Rydberg blockade on a 16-site fragment of the simple cubic lattice, at detuning Δ = 3

Among 16 atoms, the blockaded pairs are 1–2, 1–7, 2–8, 3–4, 3–13, 4–14, 5–6, 5–7, 6–8, 7–8, 7–10, 8–11, 9–10, 10–11, 10–13, 11–12, 11–14, 13–14, 13–15, 14–16, 15–16. No such pair may be doubly excited. In units of half the Rabi frequency, H = −Σ σˣᵢ − Δk on the allowed configurations, where k counts excited atoms and Δ = 3. Bound the lowest energy E₀.

Bounds, including those on Hψ/ψ, ⟨k⟩ and the cliques' levels, are rounded outwards (lower ones down, upper ones up). Widths come from the printed bounds.

Keeping the blockade only inside the cliques {1,2}, {3,4}, {5,7}, {6,8}, {9,10}, {11,12}, {13,14}, {15,16} enlarges the space, which can only lower the energy. Each clique is then a superatom whose drive grows as √size, with lowest level −(3 + √(9 + 4×2))/2 > −3.562, so E₀ ≥ −8×3.562 = −28.496.

Off-diagonal elements are ≤ 0, so E₀ ≥ min Hψ/ψ for any ψ > 0 (Barta). The N(k) configurations with k excitations leave at most F(k) atoms free to be excited. Take ψ = 1.78ᵏ. Then Hψ/ψ (last column) is lowest for an excited set that leaves the most free:
k | N | such a set | its free atoms | F | −k/1.78 − 3k − 1.78F ≥
0 | 1 | {} | {1…16} | 16 | −28.48
1 | 16 | {9} | {1…8,11…16} | 14 | −28.49
2 | 99 | {9,12} | {1…8,13,14,15,16} | 12 | −28.49
3 | 310 | {1,5,8} | {3,4,9,10,12…16} | 9 | −26.71
4 | 538 | {1,5,8,12} | {3,4,9,10,13,14,15,16} | 8 | −28.49
5 | 524 | {1,5,8,9,12} | {3,4,13,14,15,16} | 6 | −28.49
6 | 272 | {1,3,5,8,9,12} | {14,15,16} | 3 | −26.72
7 | 66 | {1,3,5,8,12,14,15} | {9,10} | 2 | −28.5
8 | 6 | {1,3,5,8,9,12,14,15} | {} | 0 | −28.5
So this ψ gives E₀ ≥ −28.50. From above, ψ = 3.8ᵏ weights the rows by N×14.44ᵏ, mostly k = 5 (1.4%), k = 6 (10.8%), k = 7 (37.9%) and k = 8 (49.7%). The unrounded weights give ⟨k⟩ ≥ 7.357, so E₀ ≤ −(3 + 2/3.8)⟨k⟩ ≤ −25.94.

Now let ψ be any function of k. Barta gives E₀ ≥ −28.1 if every ratio r(k) = ψ(k+1)/ψ(k) has F(k)r(k) ≤ 28.1 − 3k − k/r(k−1). Rounding each down:
  r(0) = 28.1/16 → 1.756
  r(1) = (28.1 − 3 − 1/1.756)/14 → 1.752
  r(2) = (28.1 − 6 − 2/1.752)/12 → 1.746
  r(3) = (28.1 − 9 − 3/1.746)/9 → 1.931
  r(4) = (28.1 − 12 − 4/1.931)/8 → 1.753
  r(5) = (28.1 − 15 − 5/1.753)/6 → 1.707
  r(6) = (28.1 − 18 − 6/1.707)/3 → 2.195
  r(7) = (28.1 − 21 − 7/2.195)/2 → 1.955
and finally 28.1 − 24 − 8/1.955 ≈ 0.0079 ≥ 0. This is a tridiagonal eigenproblem with squared off-diagonals (k+1)F(k) = 16, 28, 36, 36, 40, 36, 21, 16. Rayleigh's upper bound replaces F(k) by its mean (k+1)N(k+1)/N(k), giving 16, 2²×99/16 ≈ 24.8, 3²×310/99 ≈ 28.2, 4²×538/310 ≈ 27.8, 5²×524/538 ≈ 24.3, 6²×272/524 ≈ 18.7, 7²×66/272 ≈ 11.9, 8²×6/66 ≈ 5.82.

Barta's and Rayleigh's bounds, each optimized separately, with parameters counted after symmetry and widths relative to the 2.6904 that driving provably gains below −24:
  ψ(k), from the two tridiagonal eigenvalues (8 parameters): [−28.0964, −25.9710], 79%
  a factor per excited atom (4 parameters): [−28.4925, −26.2710], 83%
  × a function of k (11 parameters): [−27.9343, −26.2757], 62%
  × a factor per free atom (14 parameters): [−26.8216, −26.5810], 8.9%
  × second-neighbour pair factors (20 parameters): [−26.7688, −26.5940], 6.5%
  eigenvector (all 1832 configurations): [−26.6905, −26.6904]

Eigenvectors also give E₀ ≥ −24.8874 at Δ = 2.75 and −28.5173 at 3.25. By concavity in Δ, the ground state's ⟨k⟩ lies between 4(26.6904 − 24.8874) = 7.212 and 4(28.5173 − 26.6904) = 7.3076. So a measurement finds one of the 6 maximum independent sets with probability ≥ ⟨k⟩ − 7 ≥ 0.212 (numerically 0.46).